Cutting a 16-site piece of the square lattice into fragments: lower bounds in the extended Hubbard model

The sites, with one orbital each, lie on a square grid:

     1   2
     3   4       5   6
 7   8   9  10  11  12
    13  14
    15  16

The 20 nearest-neighbour bonds are 1–2, 3–4, 5–6, 7–8–9–10–11–12, 13–14, 15–16, 1–3, 2–4, 3–8, 4–9, 5–11, 6–12, 8–13, 9–14, 13–15 and 14–16. The Hamiltonian is H = −t Σ hᵢⱼ + U Σ nᵢ↑nᵢ↓ + V Σ (nᵢ − 1)(nⱼ − 1), where hᵢⱼ = Σσ (c†ᵢσ cⱼσ + h.c.) hops along a bond. Here t = 1, U = 8 and V = 3 on the bonds, so energies are in units of t.

We bound E₀, the lowest energy of this finite lattice model with 15 electrons, using interacting pieces of at most six sites.

Bounds are rounded outwards (lower ones down, upper ones up). Gaps and percentages come from the printed numbers.

From above, the best determinant found gives −9.384 and a matrix-product state of bond dimension 200 gives E₀ ≤ −10.469, with a hopping energy of −14.1. For a lower bound, put xᵢ = nᵢ − 1 and qᵢ = xᵢ²/2. Since Σxᵢ = −1, the on-site terms equal 8Σqᵢ − 4, and any multiple μ(Σxᵢ + 1) can be subtracted. If H is cut into pieces, E₀ is at least the sum of their lowest eigenvalues, each taken over all electron numbers N and spins S (Anderson's bound).

Start with the bonds. Each term is shared equally among those of the 20 pieces that contain it. Here μ = −4.2, which leaves a constant of 0.2. Like pieces share a row.

piece | how many | N, S | energy ≥
−h₁₂ + 4(q₁ + q₂) + 2.1(x₁ + x₂) + 3x₁x₂ | 4 | 2, 0 | −1.5616
−h₁₃ + 4q₁ + (8/3)q₃ + 2.1x₁ + 1.4x₃ + 3x₁x₃ | 7 | 2, 0 | −1.9419
−h₃₄ + (8/3)(q₃ + q₄) + 1.4(x₃ + x₄) + 3x₃x₄ | 2 | 2, 0 | −2.1736
−h₃₈ + (8/3)q₃ + 2q₈ + 1.4x₃ + 1.05x₈ + 3x₃x₈ | 4 | 2, 0 | −2.4024
−h₇₈ + 8q₇ + 2q₈ + 4.2x₇ + 1.05x₈ + 3x₇x₈ | 1 | 2, 0 | −2.1920
−h₈₉ + 2(q₈ + q₉) + 1.05(x₈ + x₉) + 3x₈x₉ | 1 | 2, 0 | −2.5616
−h₉,₁₀ + 2q₉ + 4q₁₀ + 1.05x₉ + 2.1x₁₀ + 3x₉x₁₀ | 1 | 2, 0 | −2.2589

So E₀ ≥ 0.2 − 4×1.5616 − 7×1.9419 − 2×2.1736 − 4×2.4024 − 2.1920 − 2.5616 − 2.2589 = −40.6090. The pieces' ground states disagree: ⟨q₁⟩ is 0.189 in {1, 2} but 0.254 in {1, 3} (the symmetry-averaged trial state has 0.233). Moving a little of a term to the piece where it contributes the higher energy raises the sum.

The next table tunes the shares, then adds a free-electron piece that spans the whole graph (its minimum is −Σ|one-electron levels|), and then lets overlapping pieces trade terms Sᵢ·Sⱼ, xᵢxⱼ and longer hops that cancel in the sum. Each entry has its own tuned μ. A piece that lies inside a larger one is dropped. A linking piece is a bond that those rings miss, with its neighbours if that makes at most six.

pieces | how many | sites in each | equal | tuned | free piece | trades | gap/hopping energy | seconds
bonds | 20 | 2 | −40.61 | −38.52 | −21.45 | −21.45 | 78% | 1.2
stars (a site and its neighbours) | 15 | 3–5 | −20.50 | −15.86 | −15.68 | −15.38 | 35% | 3.4
connected triples | 35 | 3 | −24.38 | −20.88 | −18.46 | −18.10 | 54% | 4.9
squares with linking pieces | 8 | 4–6 | −18.15 | −13.55 | −13.55 | −13.35 | 20% | 7.0
connected sets of four | 60 | 4 | −24.90 | −14.54 | −14.53 | −14.12 | 26% | 30
fused squares (joined in pairs where they share a bond) with linking pieces | 7 | 4–6 | −17.28 | −12.65 | −12.65 | −12.36 | 13% | 20

For the fused squares with linking pieces, the three steps remove 68%, 0% and 4% of the equal shares' gap.

Here is a whole certificate on the fused squares with linking pieces, with the shares from the column “tuned” rounded. Here μ = −1.9, which leaves a constant of −2.1. One piece is left with no terms. Copies are images under the symmetries of H. A piece's slack is its mean in the symmetry-averaged trial state less its bound.

piece | copies | N, S | energy ≥ | slack
−(h₁₂ + h₁₃ + h₂₄ + h₃₄) − 0.35(h₃₈ + h₄₉) − 0.15h₈₉ + 8(q₁ + q₂) + 6.5q₃ + 6.35q₄ + 1.05q₈ + 0.95q₉ + 1.9(x₁ + x₂) + 1.75(x₃ + x₄) + 0.45x₈ + 0.4x₉ + 3(x₁x₂ + x₁x₃ + x₂x₄ + x₃x₄) + 1.5x₃x₈ + 1.35x₄x₉ + 0.3x₈x₉ | 2 | 6, 0 | −2.409 | 0.464
−0.65(h₃₈ + h₈,₁₃) − h₇₈ − 0.4h₈₉ + 1.5(q₃ + q₁₃) + 8q₇ + 5.5q₈ + 0.25q₉ + 0.15(x₃ + x₁₃) + 1.9x₇ + 0.95x₈ + 0.1x₉ + 1.5(x₃x₈ + x₈x₁₃) + 3x₇x₈ + 1.25x₈x₉ | 1 | 2, 0 | −1.584 | 0.375
−0.65(h₄₉ + h₉,₁₄) − 0.3h₈₉ − 0.9h₉,₁₀ − 0.35h₁₀,₁₁ + 1.65(q₄ + q₁₄) + 0.4q₈ + 5.7q₉ + 5.1q₁₀ + q₁₁ + 0.15(x₄ + x₁₄) + 0.05x₈ + 0.9x₉ + 1.25x₁₀ + 0.55x₁₁ + 1.65(x₄x₉ + x₉x₁₄) + 1.15x₈x₉ + 2.3x₉x₁₀ + 0.9x₁₀x₁₁ | 1 | 8, 0 | −1.675 | 0.578
−(h₅₆ + h₆,₁₂) − 0.6(h₅,₁₁ + h₁₁,₁₂) + 7.05(q₅ + q₁₂) + 8q₆ + 1.1q₁₁ + 1.85(x₅ + x₁₂) + 1.9x₆ + 0.65x₁₁ + 3(x₅x₆ + x₆x₁₂) + 1.8(x₅x₁₁ + x₁₁x₁₂) | 1 | 4, 0 | −1.714 | 0.242
−0.4(h₅,₁₁ + h₁₁,₁₂) − 0.1h₉,₁₀ − 0.65h₁₀,₁₁ + 0.95(q₅ + q₁₂) + 0.15q₉ + 2.9q₁₀ + 5.9q₁₁ + 0.05(x₅ + x₁₂) + 0.1x₉ + 0.65x₁₀ + 0.7x₁₁ + 1.2(x₅x₁₁ + x₁₁x₁₂) + 0.7x₉x₁₀ + 2.1x₁₀x₁₁ | 1 | 5, 1/2 | −0.864 | 0.163

So E₀ ≥ −2.1 − 2×2.409 − 1.584 − 1.675 − 1.714 − 0.864 = −12.755. The slacks of all copies add up to 2.286, which is this certificate's gap, and 41% of that lies in the piece on {1, 2, 3, 4, 8, 9} and its image. The best entry in the table of all the cuts gives −12.36 ≤ E₀ ≤ −10.469.